An electron around a charged core in a spherical shell with Robin walls: local-energy bounds

In effective atomic units, H = −½∇² − 1/r acts in the 3D continuum region 1 < r < 2, with ∂ψ/∂r = −0.25ψ at r = 1 and ∂ψ/∂r = −2ψ at r = 2. Bound E, the lowest level with ℓ = 0, from both sides. Levels are counted within that sector.

Bounds, including intermediate ones, are rounded outwards (lower ones down, upper ones up). Gaps and shortfalls come from the printed numbers.

Since −1/r ≥ −1, and the lowest level without it is at least 0.9073, E ≥ −0.09270.

Put r = 1 + x and write the radial function as f(x)/r. On 0 < x < 1,
  Hf = [−(1 + x)f″ − 2f]/(2 + 2x).
The boundary conditions are f′(0) = (3/4)f(0) and f′(1) = −(3/2)f(1). If f > 0 inside, E lies between the extremes of the local energy e = Hf/f (Barta).

For f = a₀ + a₁x + a₂x² that means 3a₀ − 4a₁ = 0 and 3a₀ + 5a₁ + 7a₂ = 0, so f = 28 + 21x − 27x². Then e = (−1 + 6x + 27x²)/(28 + 49x − 6x² − 27x³), which is least at x = 0 and greatest at x = 1, so −1/28 ≤ E ≤ 8/11.

Degree 3 allows:
  f = 28 + 21x − 36x² + 7x³,
  f′ = 21 − 72x + 21x²,
  f″ = −72 + 42x,
  e = (8 − 6x + 15x² − 7x³)/(28 + 49x − 15x² − 29x³ + 7x⁴).
Expand both polynomials in x^j(1 − x)^(4 − j):
j | numerator | denominator | ratio
0 | 8 | 28 | 0.286
1 | 26 | 161 | 0.161
2 | 45 | 300 | 0.150
3 | 37 | 200 | 0.185
4 | 10 | 40 | 0.250
The denominators are positive, so f has no other zero and e is a weighted mean of the ratios. Rows 2 and 0 prove 0.150 ≤ E ≤ 0.286.

Degree 7 does better:
  f = 936 + 702x − 1121x² + 33x³ + 178x⁴ − 75x⁵ + 20x⁶ − 3x⁷,
  f′ = 702 − 2242x + 99x² + 712x³ − 375x⁴ + 120x⁵ − 21x⁶,
  f″ = −2242 + 198x + 2136x² − 1500x³ + 600x⁴ − 126x⁵,
  e = (185 + 320x − 46x² − 351x³ + 272x⁴ − 162x⁵ + 43x⁶ + 3x⁷)/(936 + 1638x − 419x² − 1088x³ + 211x⁴ + 103x⁵ − 55x⁶ + 17x⁷ − 3x⁸).
Expand both polynomials in x^j(1 − x)^(8 − j):
j | numerator | denominator | ratio
0 | 185 | 936 | 0.197650
1 | 1800 | 9126 | 0.197239
2 | 7374 | 37255 | 0.197933
3 | 16453 | 83212 | 0.197724
4 | 21977 | 111336 | 0.197393
5 | 18056 | 91433 | 0.197478
6 | 8889 | 44961 | 0.197705
7 | 2380 | 12060 | 0.197347
8 | 264 | 1340 | 0.197015
Rows 8 and 2, rounded outwards, prove 0.197014 ≤ E ≤ 0.197934. Subdivision sharpens that to 0.197014 ≤ E ≤ 0.197650, with e least at x = 1.

The next level in the sector is Δ ≈ 6.04 higher. Polynomials fitted to flatten e about a numerical solution's energy, checked exactly, give:
degree | lower | upper | gap/Δ | seconds
4 | 0.187 | 0.211 | 0.0040 | 0.007
6 | 0.19734 | 0.19773 | 6.5e-5 | 0.01
8 | 0.1975255 | 0.1975355 | 1.7e-6 | 0.01
10 | 0.19753029 | 0.19753057 | 4.6e-8 | 0.02

At E ≈ 0.1975 the eigenfunction's series begins 1 + 0.75x − 1.20x² + 0.0340x³ + 0.197x⁴ − 0.0988x⁵, and f/936 begins 1 + 0.75x − 1.20x² + 0.0353x³ + 0.190x⁴ − 0.0801x⁵. The printed f of degree 7 has ⟨r⟩ ≈ 1.453, against 1.453 for the eigenfunction (both uncertified). Its bounds are 1.1e-4 Δ apart, while its mean energy agrees with E to 1e-8 Δ. The comparison bound falls short of the best upper bound by 0.048 Δ (potential's minimum).

Local-energy bounds on the lowest level at four values of ℓ:
ℓ | lower | upper
0 | 0.1975 | 0.1976
1 | 0.7172 | 0.7173
2 | 1.7223 | 1.7224
3 | 3.1494 | 3.1495
So E lies below every level of ℓ = 1, 2 and 3.